Forces and potentials from energy bounds for ¹Σg⁺, ³Σu⁺ and ¹Σu⁺ in B₂⁸⁺ at R = 0.4 bohr

Two electrons move in the continuum around fixed nuclei: B(1) and B(2) are a distance R apart, where R = 0.4. In atomic units Ĥ = h₁ + h₂ + 1/r₁₂, with h = −∇²/2 − 5/r_B(1) − 5/r_B(2). Energies omit the nuclear repulsion, 25/0.4 = 62.5. The point group is D∞h, of whose rotations about the z axis only multiples of 45° are used to sort the states. In each of the sectors ¹Σg⁺ (totally symmetric), ³Σu⁺ (transforming like z) and ¹Σu⁺, the levels are E₀ ≤ E₁ ≤ …, with each multiplet counted once. What does an enclosure of E₀ prove about the exact state?

Bounds are rounded outwards (lower ones and ρ down, upper ones up), and the factor 2λ + 2c − s is rounded up. Relative widths come from the printed numbers.

Certified lower bounds on the levels of h include −27.567 (1σg), −16.689 (1σu), −9.022 (2σg), −6.386 (2σu), −5.895 (3σg) and −3.433 (3σu). Their sums bound the levels of Ĥ, as the repulsion is positive. Bazley's projection, 1/r₁₂ ≥ (Q r₁₂ Q)⁻¹ with Q spanned by the pairs of 37 orbitals, restores part of it:

sector | some low configurations without repulsion | Bazley's E₀ ≥ | Bazley's E₁ ≥
¹Σg⁺ | (1σg)² −55.134, 1σg 2σg −36.589, 1σg 3σg −33.462 | −52.147 | −35.159
³Σu⁺ | 1σg 1σu −44.256, 1σg 2σu −33.953, 1σg 3σu −31.000 | −42.318 | −32.952
¹Σu⁺ | 1σg 1σu −44.256, 1σg 2σu −33.953, 1σg 3σu −31.000 | −41.237 | −32.855

A normalized ψ of K correlated Gaussians has λ = ⟨Ĥ⟩ and r = (Ĥ − λ)ψ. Even with half its kinetic energy, h is certified to stay above −41. So with T the electrons' kinetic energy and any s > 0, Ĥ + c ≥ (T + s)/2 for c = 82 + s/2. Given ρ ≤ E₁ and μ ≥ ⟨r|(Ĥ + c)⁻¹|r⟩, the weighted Temple inequality bounds λ − E₀ by ε = μ(ρ + c)/(ρ − λ). Where Bazley's bound on E₀ is closer, ε is the distance to that. The part χ of ψ orthogonal to the exact state lies above ρ and has ⟨χ|Ĥ − E₀|χ⟩ ≤ ε, so ‖χ‖² ≤ b = ε/(ρ − λ) and ⟨χ|T|χ⟩ ≤ τ = 2ε + (2λ + 2c − s)b. By hydrogen's inequality ⟨χ|1/r|χ⟩ ≤ ‖χ‖‖∇χ‖, its 1/r₁₂ is at most √(bτ), and its Σ1/r over both electrons twice that. For an operator A ≥ 0, √⟨A⟩ obeys the triangle inequality, so the exact mean lies between the two values (√⟨ψ|A|ψ⟩ ± √⟨χ|A|χ⟩)², once the larger is divided by 1 − b. Each step is rounded outwards, with μ covering the rounding of λ, and each ± has one more unit in its last digit for the rounding of the root before it.

¹Σg⁺ has ρ = −35.16, s = 20 and c = 92. Some smaller bases give:

K | λ | μ | ε | b | τ | √(T in ψ) ± √τ | exact T
16 | −51.9258 | 0.0129 | 0.0438 | 0.00262 | 0.246 | 5.344 ± 0.497 | [23, 35]
32 | −51.93030 | 0.00103 | 0.00350 | 0.000209 | 0.0196 | 5.345 ± 0.141 | [27.0, 30.2]
64 | −51.930653 | 5.35×10⁻⁵ | 0.000182 | 1.09×10⁻⁵ | 0.00102 | 5.3450 ± 0.0321 | [28.22, 28.92]

At K = 128 (14 s), λ = −51.9306707 and μ = 6.24×10⁻⁶. Rounding up, ε = 0.0000212, b = 0.0000212/16.7706707 = 1.27×10⁻⁶, τ = 2·0.0000212 + 60.14·1.27×10⁻⁶ = 0.000119 and √(bτ) = 1.23×10⁻⁵.

A | mean in ψ | its root ± √(bound in χ) | exact mean | relative width
T | 28.56935 | 5.3450 ± 0.0111 | [28.45, 28.69] | 0.84%
1/r₁₂ | 3.097801 | 1.76006 ± 0.00352 | [3.085, 3.111] | 0.84%
Σ1/r_B(1) | 8.359782 | 2.89133 ± 0.00497 | [8.331, 8.389] | 0.69%

³Σu⁺ has ρ = −32.96, s = 20 and c = 92. Some smaller bases give:

K | λ | μ | ε | b | τ | √(T in ψ) ± √τ | exact T
16 | −42.2732 | 0.0149 | 0.0448 | 0.00482 | 0.473 | 5.823 ± 0.689 | [26, 43]
32 | −42.27877 | 0.00145 | 0.00919 | 0.000987 | 0.0968 | 5.823 ± 0.313 | [30.3, 37.7]
64 | −42.279287 | 7.87×10⁻⁵ | 0.000499 | 5.36×10⁻⁵ | 0.00526 | 5.8234 ± 0.0727 | [33.0, 34.8]

At K = 128 (14 s), λ = −42.2793115 and μ = 8.62×10⁻⁶. Rounding up, ε = 0.0000547, b = 0.0000547/9.3193115 = 5.87×10⁻⁶, τ = 2·0.0000547 + 79.45·5.87×10⁻⁶ = 0.000576 and √(bτ) = 5.82×10⁻⁵.

A | mean in ψ | its root ± √(bound in χ) | exact mean | relative width
T | 33.91198 | 5.8234 ± 0.0241 | [33.63, 34.20] | 1.7%
1/r₁₂ | 1.948128 | 1.39575 ± 0.00764 | [1.926, 1.970] | 2.3%
Σ1/r_B(1) | 7.81394 | 2.7953 ± 0.0109 | [7.75, 7.88] | 1.7%

¹Σu⁺ has ρ = −32.86, s = 20 and c = 92. Some smaller bases give:

K | λ | μ | ε | b | τ | √(T in ψ) ± √τ | exact T
16 | −40.945 | 0.0226 | 0.166 | 0.0206 | 2.03 | 5.64 ± 1.44 | [17, 52]
32 | −40.9548 | 0.00229 | 0.0168 | 0.00208 | 0.205 | 5.638 ± 0.454 | [26, 38]
64 | −40.955690 | 0.000136 | 0.000994 | 0.000123 | 0.0121 | 5.638 ± 0.111 | [30.5, 33.1]

At K = 128 (14 s), λ = −40.955733 and μ = 1.96×10⁻⁵. Rounding up, ε = 0.000144, b = 0.000144/8.095733 = 1.78×10⁻⁵, τ = 2·0.000144 + 82.09·1.78×10⁻⁵ = 0.00175 and √(bτ) = 0.000177.

A | mean in ψ | its root ± √(bound in χ) | exact mean | relative width
T | 31.78798 | 5.6381 ± 0.0420 | [31.31, 32.27] | 3.0%
1/r₁₂ | 3.13410 | 1.7703 ± 0.0135 | [3.086, 3.182] | 3.1%
Σ1/r_B(1) | 7.58778 | 2.7546 ± 0.0190 | [7.48, 7.70] | 2.9%

The total energy E is E₀ ∈ [λ − ε, λ] plus the centres' own 62.5. The virial theorem gives the force on a uniform stretch, −R dE/dR = E + ⟨T⟩:

state | E | E + ⟨T⟩ | dE/dR | the frame tends to
¹Σg⁺ | [10.5693, 10.5694] | [39.0193, 39.2594] | [−98.15, −97.54] | expand
³Σu⁺ | [20.2206, 20.2207] | [53.8506, 54.4207] | [−136.1, −134.6] | expand
¹Σu⁺ | [21.5441, 21.5443] | [52.8541, 53.8143] | [−134.6, −132.1] | expand

The exact means are ordered (with overlapping ones in braces) as follows.
T: ¹Σg⁺ < ¹Σu⁺ < ³Σu⁺
1/r₁₂: ³Σu⁺ < {¹Σg⁺, ¹Σu⁺}
Σ1/r_B(1): ¹Σu⁺ < ³Σu⁺ < ¹Σg⁺